Ising model on the stacked triangular lattice, with J₁, J₂, J₃, J₃′, J₄ and J₆

The infinite stacked triangular lattice consists of the integer points (x, y, z), with metric R² = x² + xy + y² + 2z². Each site has a spin σ = ±1, and H = Σ J σᵢσⱼ, counting each pair once, with couplings labelled by symmetry class.

class | R² | example | pairs per site
1 | 1 | (0,0,0) to (1,0,0) | 3
2 | 2 | (0,0,0) to (0,0,1) | 1
3 | 3 | (0,0,0) to (1,0,1), Δz = ±1 | 6
3′ | 3 | (0,0,0) to (1,1,0), Δz = 0 | 3
4 | 4 | (0,0,0) to (2,0,0) | 3
6 | 6 | (0,0,0) to (2,0,1) | 6

Bound the ground-state energy per site, E₀, for (J₁, J₂, J₃, J₃′, J₄, J₆) = (3, 2, 2, −1, 3, 2), (6, 2, 1, −4, 2, −1), (3, −2, −1, 1, 2, 1), (−10, 5, 1, 11, 8, 3) and (3, −2, −1, 1, 2, −1).

With spatial averages C = ⟨σᵢσⱼ⟩, the energy per site is E = 3J₁C₁ + J₂C₂ + 6J₃C₃ + 3J₃′C₃′ + 3J₄C₄ + 6J₆C₆. An inequality that holds in every state of a small cluster can be averaged over all the cluster's symmetry images. That makes it a linear constraint on these moments in any configuration, periodic or not. Below, a, b, c, … are the values on a cluster's sites, in order, and brackets give the classes of their pairs. Each step adds a constraint that the last optimum violates, and minimizes E again. The steps were picked from a wider search, with the final certificate known.

For (3, 2, 2, −1, 3, 2), E = 9C₁ + 2C₂ + 12C₃ − 3C₃′ + 9C₄ + 12C₆. Term by term, E ≥ −47 at the moments (C₁, C₂, C₃, C₃′, C₄, C₆) = (−1, −1, −1, 1, −1, −1).
On the triangle a (0,0,0), b (0,2,0), c (2,0,1) [ab in class 4; ac, bc in 6], ⟨(a+b+c)²⟩ = 3 + 2C₄ + 4C₆ ≥ 1, as the sum is odd, so L₁ = 1 + C₄ + 2C₆ ≥ 0. It was −2 at the last optimum; now linear programming gives E ≥ −35 at (−1, −1, −1, 1, −1, 0).
On the triangle a (0,0,0), b (0,1,0), c (1,0,1) [ab in 1; ac, bc in 3], (a+b+c)² ≥ 1 gives L₂ = 1 + C₁ + 2C₃ ≥ 0. It was −2; now E ≥ −23 at (−1, −1, 0, 1, −1, 0).
On (0,0,0), (1,0,0), (0,1,0) [all pairs in class 1], (a+b+c)² ≥ 1 gives L₃ = 1 + 3C₁ ≥ 0. It was −2; now E ≥ −21 at (−1/3, −1, −1/3, 1, −1, 0).
On (0,0,0), (2,0,0), (0,2,0) [all pairs in class 4], (a+b+c)² ≥ 1 gives L₄ = 1 + 3C₄ ≥ 0. It was −2; now E ≥ −19 at (−1/3, −1, −1/3, 1, −1/3, −1/3).
On (0,0,0), (1,0,0), (0,0,1) [ab in 1; ac in 2; bc in 3], (a+b+c)² ≥ 1 gives L₅ = 1 + C₁ + C₂ + C₃ ≥ 0. It was −2/3; now E ≥ −53/3 at (−1/3, −1/3, −1/3, 1, −1/3, −1/3).
On a (0,0,0), b (2,0,0), c (0,2,0), d (0,0,1), e (2,0,1) [ad, be in 2; ab, ac, bc, de in 4; ae, bd, cd, ce in 6], ⟨(a+b+c+d+e)²⟩ = 5 + 4C₂ + 8C₄ + 8C₆ ≥ 1, so L₆ = 1 + C₂ + 2C₄ + 2C₆ ≥ 0. It was −2/3; now E ≥ −49/3 at (−1/3, 1/3, −1/3, 1, −1/3, −1/3).
The certificate is E + 49/3 = 4L₁ + 6L₂ + L₃ + (1/3)L₄ + 2L₆ + 3(1 − C₃′), in which no term is negative. From above, a search of periodic cells suggests σ = −1 only where 2x − 2y + 3z ≡ 0, 1, 3 mod 6 (6-site cell). Per cell 12 of 18, 2 of 6, 24 of 36, 0 of 18, 12 of 18 and 24 of 36 pairs are antiparallel, which matches the optimum, so E₀ = −49/3.
Relative to the ordering energy (a uniformly random configuration’s energy minus this one’s), 49/3, the gap went 188%, 114%, 41%, 29%, 16%, 8.2%, 0, and dropping one constraint reopens it to 22% (L₁), 49% (L₂), 12% (L₃), 4.1% (L₄) or 8.2% (L₆). For general couplings the multipliers are 3J₆ − J₂ on L₁, 3J₃ on L₂, J₁ − J₃ on L₃, (3J₄ − J₂ − 3J₆)/3 on L₄, J₂ on L₆ and −3J₃′ on (1 − C₃′). Varying J₃ alone, the proof holds for 0 ≤ J₃ ≤ 3.

For (6, 2, 1, −4, 2, −1), E = 18C₁ + 2C₂ + 6C₃ − 12C₃′ + 6C₄ − 6C₆. With L₁ to L₆, E ≥ −86/3 at (−1/3, −1/3, −1/3, 1, −1/3, 1).
On (2,0,0), (0,1,0), (0,0,1) [bc in 3; ab in 3′; ac in 6], (b+c−a)² ≥ 1 gives L₇ = 1 + C₃ − C₃′ − C₆ ≥ 0. It was −4/3; now E ≥ −22 at (−1/3, −1, 1/3, 1, −1/3, 1/3).
The certificate is E + 22 = 6L₃ + 2L₄ + 6L₇ + 2(1 + C₂) + 6(1 − C₃′). Take σ = −1 only where 2x − 2y + 3z ≡ 0, 1, 2 mod 6 (6-site cell). Per cell 12 of 18, 6 of 6, 12 of 36, 0 of 18, 12 of 18 and 12 of 36 pairs are antiparallel, which matches the optimum, so E₀ = −22.
Relative to the ordering energy, 22, the gap went 30%, 0, and dropping one constraint reopens it to 55% (L₃), 18% (L₄) or 30% (L₇). For general couplings the multipliers are J₁ on L₃, J₄ − 2J₃ − 2J₆ on L₄, 3J₃ + 3J₆ on L₆, 6J₃ on L₇, J₂ − 3J₃ − 3J₆ on (1 + C₂) and −6J₃ − 3J₃′ on (1 − C₃′). Varying J₃ alone, the proof holds for 1 ≤ J₃ ≤ 5/3. Above 5/3 the structure is beaten by σ = −1 only where 2x − 2y + 3z ≡ 0, 1, 3 mod 6 (6-site cell), with moments (−1/3, 1/3, −1/3, 1, −1/3, −1/3).

For (3, −2, −1, 1, 2, 1), E = 9C₁ − 2C₂ − 6C₃ + 3C₃′ + 6C₄ + 6C₆. With L₁ to L₇, E ≥ −18 at (−1/3, 1, 1, −1, −1/3, −1/3).
On (0,0,0), (2,0,0), (1,0,1) [ac, bc in 3; ab in 4], (a+b−c)² ≥ 1 gives L₈ = 1 − 2C₃ + C₄ ≥ 0. It was −4/3; now E ≥ −14 at (−1/3, 1, 1, −1, 1, −1).
On (2,0,0), (0,1,0), (1,2,0) [all pairs in class 3′], (a+b+c)² ≥ 1 gives L₉ = 1 + 3C₃′ ≥ 0. It was −2; now E ≥ −12 at (−1/3, 1, 1, −1/3, 1, −1).
On the sites of L₅, (a+b−c)² ≥ 1 gives L₁₀ = 1 + C₁ − C₂ − C₃ ≥ 0. It was −4/3; now E ≥ −32/3 at (−1/3, 1/3, 1/3, −1/3, −1/3, −1/3).
On a (0,0,0), b (1,0,0), c (0,1,0), d (0,0,1), e (1,0,1) [ab, ac, bc, de in 1; ad, be in 2; ae, bd, cd, ce in 3], ⟨(a+b+c−d−e)²⟩ = 5 + 8C₁ − 4C₂ − 8C₃ ≥ 1, so L₁₁ = 1 + 2C₁ − C₂ − 2C₃ ≥ 0. It was −2/3; now E ≥ −26/3 at (−1/3, 1/3, 0, −1/3, −1/3, −1/3).
On a (1,−1,0), b (0,0,0), c (1,0,0), d (2,0,0), e (0,1,0), f (1,1,0), g (1,0,1) [ab, ac, bc, be, cd, ce, cf, df, ef in 1; cg in 2; ag, bg, dg, eg, fg in 3; ad, ae, bf, de in 3′; af, bd in 4], ⟨(a+b+c+d+e+f−g)²⟩ = 7 + 18C₁ − 2C₂ − 10C₃ + 8C₃′ + 4C₄ ≥ 1, so L₁₂ = 3 + 9C₁ − C₂ − 5C₃ + 4C₃′ + 2C₄ ≥ 0. It was −7/3; now E ≥ −7 at (−1/3, 1, −1/3, 0, −1/3, −1/3).
The certificate is E + 7 = 3L₁ + (1/2)L₄ + (9/8)L₁₁ + (3/4)L₁₂ + (1/8)(1 − C₂). Take σ = −1 only where 2x − y ≡ 0, 1, 2, 3 mod 8 (8-site cell). Per cell 12 of 24, 0 of 8, 24 of 48, 16 of 24, 16 of 24 and 32 of 48 pairs are antiparallel, and the moments are (0, 1, 0, −1/3, −1/3, −1/3), so E₀ = −7.
Relative to the ordering energy, 7, the gap went 157%, 100%, 71%, 52%, 24%, 0, and dropping one constraint reopens it to 36% (L₁), 14% (L₄), 9.5% (L₁₁) or 24% (L₁₂). The simpler choice of σ = −1 only where x − y ≡ 0, 1 mod 4 (4-site cell) has moments (−1/3, 1, −1/3, 1/3, −1/3, −1/3), so the certificate's nonzero term is L₁₂ = 4/3, and it lies (3/4)·(4/3) = 1 above the lower bound.

For (−10, 5, 1, 11, 8, 3), E = −30C₁ + 5C₂ + 6C₃ + 33C₃′ + 24C₄ + 18C₆. With L₁ to L₁₂, E ≥ −178/3 at (1, 1/3, −1, −1/3, −1/3, −1/3).
On (0,0,0), (1,0,0), (2,0,0) [ab, bc in 1; ac in 4], (a−b+c)² ≥ 1 gives L₁₃ = 1 − 2C₁ + C₄ ≥ 0. It was −4/3; now E ≥ −46 at (1, −1, −1, −1/3, 1, −1).
On the sites of L₇, (a+b+c)² ≥ 1 gives L₁₄ = 1 + C₃ + C₃′ + C₆ ≥ 0. It was −4/3; now E ≥ −38 at (1, −1, 1/3, −1/3, 1, −1).
On a (1,−1,0), b (−1,0,0), c (0,0,0), d (0,1,0), e (0,0,1) [ac, bc, cd in 1; ce in 2; ae, be, de in 3; ab, ad, bd in 3′], ⟨(a+b−c+d−e)²⟩ = 5 − 6C₁ + 2C₂ − 6C₃ + 6C₃′ ≥ 1, so L₁₅ = 2 − 3C₁ + C₂ − 3C₃ + 3C₃′ ≥ 0. It was −4; now E ≥ −36 at (1/2, 0, −1/6, −1/3, 0, −1/2).
On a (2,0,0), b (0,1,0), c (1,1,0), d (1,2,0), e (1,0,1), f (2,1,1), g (0,2,1) [ac, bc, cd in 1; ae, af, be, bg, ce, cf, cg, df, dg in 3; ab, ad, bd, ef, eg, fg in 3′; ag, bf, de in 6], ⟨(a+b−c+d+e+f+g)²⟩ = 7 − 6C₁ + 6C₃ + 12C₃′ + 6C₆ ≥ 1, so L₁₆ = 1 − C₁ + C₃ + 2C₃′ + C₆ ≥ 0. It was −5/6; now E ≥ −30 at (1/3, −1, −1/3, −1/3, −1/3, 1/3).
The certificate is E + 30 = (14/3)L₄ + (5/2)L₆ + 5L₁₃ + (7/3)L₁₅ + 13L₁₆ + (1/6)(1 + C₂). Take σ = −1 only where y + 2z ≡ 0, 1 mod 4 (4-site cell). Per cell 4 of 12, 4 of 4, 16 of 24, 8 of 12, 8 of 12 and 8 of 24 pairs are antiparallel, which matches the optimum, so E₀ = −30.
Relative to the ordering energy, 30, the gap went 98%, 53%, 27%, 20%, 0, and dropping one constraint reopens it to 6.7% (L₄), 11% (L₆), 22% (L₁₃), 4.4% (L₁₅) or 20% (L₁₆). As C₆ = 1/3 − (1/3)L₄ + (1/2)L₆ − (1/2)(1 + C₂), any configuration within ε of E₀ has 1/3 − 3ε ≤ C₆ ≤ 1/3 + (1/5)ε.

For (3, −2, −1, 1, 2, −1), E = 9C₁ − 2C₂ − 6C₃ + 3C₃′ + 6C₄ − 6C₆. With L₁ to L₁₆, E ≥ −11 at (−1/6, 1, −1/6, −1/6, −1/3, 1).
On the sites of L₁, (a+b−c)² ≥ 1 gives L₁₇ = 1 + C₄ − 2C₆ ≥ 0. It was −4/3; now E ≥ −7 at (−1/3, 1, −1/3, 0, −1/3, 1/3).
On the sites of L₆, ⟨(a+b+c−d−e)²⟩ = 5 − 4C₂ + 8C₄ − 8C₆ ≥ 1, so L₁₈ = 1 − C₂ + 2C₄ − 2C₆ ≥ 0. It was −4/3; now E ≥ −41/6 at (−1/3, −1/3, 1/3, 1/2, −1/3, 1/3).
On a (0,−1,0), b (1,−1,0), c (−1,0,0), d (0,0,0), e (1,0,0), f (−1,1,0), g (0,1,0), k (0,0,1) [ab, ac, ad, bd, be, cd, cf, de, df, dg, eg, fg in 1; dk in 2; ak, bk, ck, ek, fk, gk in 3; ae, af, bc, bg, cg, ef in 3′; ag, bf, ce in 4], ⟨(a+b+c+d+e+f+g−2k)²⟩ = 11 + 24C₁ − 4C₂ − 24C₃ + 12C₃′ + 6C₄ ≥ 1, so L₁₉ = 5 + 12C₁ − 2C₂ − 12C₃ + 6C₃′ + 3C₄ ≥ 0. It was −1/3; now E ≥ −20/3 at (−1/3, −1/3, 1/3, 5/9, −1/3, 1/3).
The certificate is E + 20/3 = L₃ + (1/6)L₄ + 2L₁₇ + L₁₈ + (1/2)L₁₉. Take σ = −1 only at (0,0,0), (2,0,0), (0,1,0), (0,0,1), (1,0,1), (0,2,1), with periods (1,1,0), (0,0,2), (3,−3,0) (12-site cell). Per cell 24 of 36, 8 of 12, 24 of 72, 8 of 36, 24 of 36 and 24 of 72 pairs are antiparallel, which matches the optimum, so E₀ = −20/3.
Relative to the ordering energy, 20/3, the gap went 65%, 5.0%, 2.5%, 0, and dropping one constraint reopens it to 2.5% (L₃), 0.91% (L₄), 28% (L₁₇), 5.0% (L₁₈) or 2.5% (L₁₉). The simpler choice of σ = −1 only where 2x + y + 2z ≡ 0, 1 mod 4 (4-site cell) has moments (−1/3, −1, 1/3, 1/3, −1/3, 1/3), so the certificate's nonzero term is L₁₈ = 2/3, and it lies 2/3 above the lower bound.

The searches whose results were kept took 2 s.